A correlation in the repulsive lattice gas on the NbO net

The infinite NbO net has sites A, B and C in each cell (x,y,z). The bonds are A–B, A–B(−1,−1,0), A–C, A–C(−1,0,−1), B–C(0,1,0), B–C(0,0,−1) and their translates, where a bare letter means cell 0. Each site holds n = 0 or 1 particles. The Boltzmann weight has a factor (1/3)^(nᵢnⱼ) for each bond and 6^nᵢ for each site. Bound ⟨nᵢnⱼ⟩ on sites A and B, averaged over the lattice's symmetries, in any periodic Gibbs state.

Bounds are rounded outwards (lower ones down, upper ones up), and the gaps between them come from the printed numbers.

Averaging over lattice symmetries keeps a state Gibbs. In a Gibbs state any finite set of free sites has Boltzmann probabilities given its boundary (the Dobrushin–Lanford–Ruelle equations), but the boundary's distribution is unknown. So any quantity's average lies between its least and greatest conditional mean, and terms that average to zero by symmetry may be added to it first. The tables give these conditional means, with one boundary state for each distinct row of means, and in each ⟨X⟩ is the wanted average.

Let site 0 = A be free, with the boundary 1 = B, 2 = B(−1,−1,0), 3 = C, 4 = C(−1,0,−1). Take X = (n₀n₁ + n₀n₂ + n₀n₃ + n₀n₄)/4, Y = n₀ and V = (n₁ + n₂ + n₃ + n₄)/4. By symmetry ⟨Y⟩ = ⟨V⟩.
boundary | odds 0:1 | X | Y | V | X + (1/25)(Y − V) | X + (1/15)(Y − V)
0000 | 1:6 | 0 | 6/7 | 0 | 0.034 | 0.057
0001 | 1:2 | 1/6 | 2/3 | 1/4 | 0.183 | 7/36
0011 | 3:2 | 1/5 | 2/5 | 1/2 | 0.196 | 0.193
0111 | 9:2 | 3/22 | 2/11 | 3/4 | 0.114 | 0.098
1111 | 27:2 | 2/29 | 2/29 | 1 | 23/725 | 0.007
X + (1/25)(Y − V) is least at 1111, so ⟨X⟩ ≥ 23/725. X + (1/15)(Y − V) is greatest at 0001, so ⟨X⟩ ≤ 7/36.

Let sites 0 = B(−1,−1,0) and 1 = A be free, with the boundary 2 = A(−1,−1,0), 3 = C(−1,0,0), 4 = C(−1,−1,−1), 5 = B, 6 = C, 7 = C(−1,0,−1). Take X = n₀n₁, Y = (n₀n₂ + n₀n₃ + n₀n₄ + n₁n₅ + n₁n₆ + n₁n₇)/6, V = (n₀ + n₁)/2 and W = (n₂ + n₃ + n₄ + n₅ + n₆ + n₇)/6. By symmetry ⟨X⟩ = ⟨Y⟩ and ⟨V⟩ = ⟨W⟩.
boundary | odds 00:01:10:11 | X | Y | V | W | X + (5/7)(X − Y) − (3/5)(V − W) | X − (12/25)(X − Y) − (5/47)(V − W)
000000 | 1:6:6:12 | 12/25 | 0 | 18/25 | 0 | 0.391 | 0.173
000001 | 1:2:6:4 | 4/13 | 1/13 | 8/13 | 1/6 | 0.203 | 0.149
000011 | 3:2:18:4 | 4/27 | 2/27 | 14/27 | 1/3 | 17/189 | 0.093
000111 | 9:2:54:4 | 4/69 | 1/23 | 32/69 | 1/2 | 0.090 | 0.055
001001 | 3:6:6:4 | 4/19 | 10/57 | 10/19 | 1/3 | 0.120 | 0.173
001011 | 9:6:18:4 | 4/37 | 7/37 | 16/37 | 1/2 | 0.091 | 0.154
001111 | 27:6:54:4 | 4/91 | 44/273 | 34/91 | 2/3 | 0.136 | 0.131
011011 | 27:18:18:4 | 4/67 | 44/201 | 22/67 | 2/3 | 0.149 | 0.172
011111 | 81:18:54:4 | 4/157 | 91/471 | 40/157 | 5/6 | 0.253 | 0.168
111111 | 243:54:54:4 | 4/355 | 58/355 | 58/355 | 1 | 0.405 | 0.1733
X + (5/7)(X − Y) − (3/5)(V − W) is least at 000011, so ⟨X⟩ ≥ 17/189. X − (12/25)(X − Y) − (5/47)(V − W) is greatest at 111111, so ⟨X⟩ ≤ 0.1733.

Using every such identity gives a linear program for the boundary states' probabilities. Each row below adds one set of free sites, which replaces any that it contains. Gaps are relative to |⟨nᵢnⱼ⟩|, which is 0.138 at the last row's midpoint.
region added | unknowns | ⟨nᵢnⱼ⟩ ≥ | ⟨nᵢnⱼ⟩ ≤ | gap | time
each single site | 6 | 0.033 | 0.194 | 117% | 0.01 s
B(−1,−1,0), A | 21 | 0.091 | 0.173 | 59% | 0.01 s
A, B, A(1,1,0) | 72 | 0.098 | 0.166 | 49% | 0.03 s
C(−1,−1,−1), B(−1,−1,0), A | 160 | 0.107 | 0.161 | 39% | 0.1 s
B(−1,−1,0), A, B, A(1,1,0) | 298 | 0.110 | 0.160 | 36% | 0.2 s
C(−1,0,−1), B(−1,0,0), A, B, A(0,1,0) | 1,266 | 0.121 | 0.155 | 25% | 9 s
C(−1,0,−1), B(−1,0,0), A, B, A(0,1,0), C(0,1,0) | 592 | 0.121 | 0.155 | 25% | 2 s

In row 4, the range is [0.023, 0.350] from one region and its own symmetries alone, [0.077, 0.187] with identities between single sites and [0.107, 0.161] with those between pairs. With the weight (1/3)^(nᵢnⱼ) changed to w^(nᵢnⱼ), row 4 gives [0.009, 0.059] at w = 1/8, [0.029, 0.091] at w = 1/5, [0.254, 0.274] at w = 1/2 and [0.421, 0.425] at w = 2/3.